Quantum Max Cut on a graph with 6 vertices and 9 edges

On 6 qubits, hᵢⱼ = (1 − SWAPᵢⱼ)/2 projects on a singlet. Bound the top eigenvalue λ of Σ hᵢⱼ over the 9 edges 1–2, 2–3, 2–4, 2–5, 3–4, 3–5, 4–5, 4–6, 5–6.

Bounds are rounded outwards (lower ones down, upper ones up). Percentages come from the printed bounds, and the share of λ that the matching achieves is rounded down.

Any state's score bounds λ from below. A maximum cut, {1,4,5} | {2,3,6}, misses 2–3, 4–5, and scores 7/2 as a product state. Singlets on the matching 1–2, 3–5, 4–6 leave 1/4 on the other edges, and score 3 + 6/4 = 4.5.

From above, a star of d edges has Σh ≤ (d+1)/2, so the positive parts of 2⟨h⟩ − 1 form a fractional matching. Its dual, yᵢ + yⱼ ≥ 1 with y = 1 on {2,4,5} (0 elsewhere), gives λ ≤ (9 + 3)/2 = 6.

Squares of Hermitian operators are nonnegative, and expand by h² = h and {hᵢⱼ, hᵢₖ} = (hᵢⱼ + hᵢₖ − hⱼₖ)/2. Images are under (4 5).
  (3 − 2h₁₂ − (h₂₃ + h₂₄ + h₂₅))² = 9 − 5h₁₂ − 3(h₂₃ + h₂₄ + h₂₅) − (h₁₃ + h₁₄ + h₁₅) − 0.5(h₃₄ + h₃₅ + h₄₅), weight 18
  (5 − 2h₂₃ − 3(h₃₄ + h₃₅))² = 25 − 10h₂₃ − 13.5(h₃₄ + h₃₅) − 3(h₂₄ + h₂₅) − 4.5h₄₅, weight 2
  (10 − 3h₂₄ − 6(h₃₄ + h₄₅ + h₄₆))² = 100 − 24h₂₄ − 39(h₃₄ + h₄₅ + h₄₆) − 9(h₂₃ + h₂₅ + h₂₆) − 18(h₃₅ + h₃₆ + h₅₆), weight 1, 2 images
  (3 − 2(h₄₅ + h₄₆ + h₅₆))² = 9 − 6(h₄₅ + h₄₆ + h₅₆), weight 6
The weighted sum is ≥ 0, with constant 18×9 + 2×25 + 2×100 + 6×9 = 466. Dropping non-edges, each coefficient of −h should reach 93:
  1–2: 18×5 = 90, short by 3
  2–3: 18×3 + 2×10 + 2×9 = 92, short by 1
  2–4, 2–5: 18×3 + 2×3 + 24 + 9 = 93
  3–4, 3–5: 18×0.5 + 2×13.5 + 39 + 18 = 93
  4–5: 18×0.5 + 2×4.5 + 2×39 + 6×6 = 132
  4–6, 5–6: 39 + 18 + 6×6 = 93
Since h ≤ 1, λ ≤ (466 + 4)/93 < 5.0538.

Diagonalization certifies 4.85463 ≤ λ ≤ 4.85464. Measured from the lower end, the stars are 24% off and these squares 4.1%. At level k of a hierarchy, a semidefinite program finds the best sum of squares of degree-k polynomials in Paulis or swaps:
  Pauli level 1 (11 moments): λ ≤ 6.0001, 24% off
  swap level 1 (38 moments): λ ≤ 4.85563, 0.021% off
  Pauli level 2 (38 moments): λ ≤ 4.85464, <0.001% off
  swap level 2 (47 moments): λ ≤ 4.85464, <0.001% off

Total spin 3 scores 0. For each lower total spin S, the top eigenvalue, and its bound from swap level 1 with ⟨hS²⟩ = S(S+1)⟨h⟩ imposed:
  S = 2, irrep [5,1], dimension 6 − 1 = 5: x/2 ≈ 2.684, where x⁴ − 13x³ + 57x² − 95x + 48 = 0; bound 2.685
  S = 1, irrep [4,2], dimension 15 − 6 = 9: 4.284; bound 4.291
  S = 0, irrep [3,3], dimension 20 − 15 = 5: x/2 ≈ 4.855, where x³ − 22x² + 156x − 356 = 0; bound 4.855
Only S = 0 has a bound reaching λ.

By the printed squares alone, the matching achieves 4.5/5.0538 ≥ 89.0% of λ.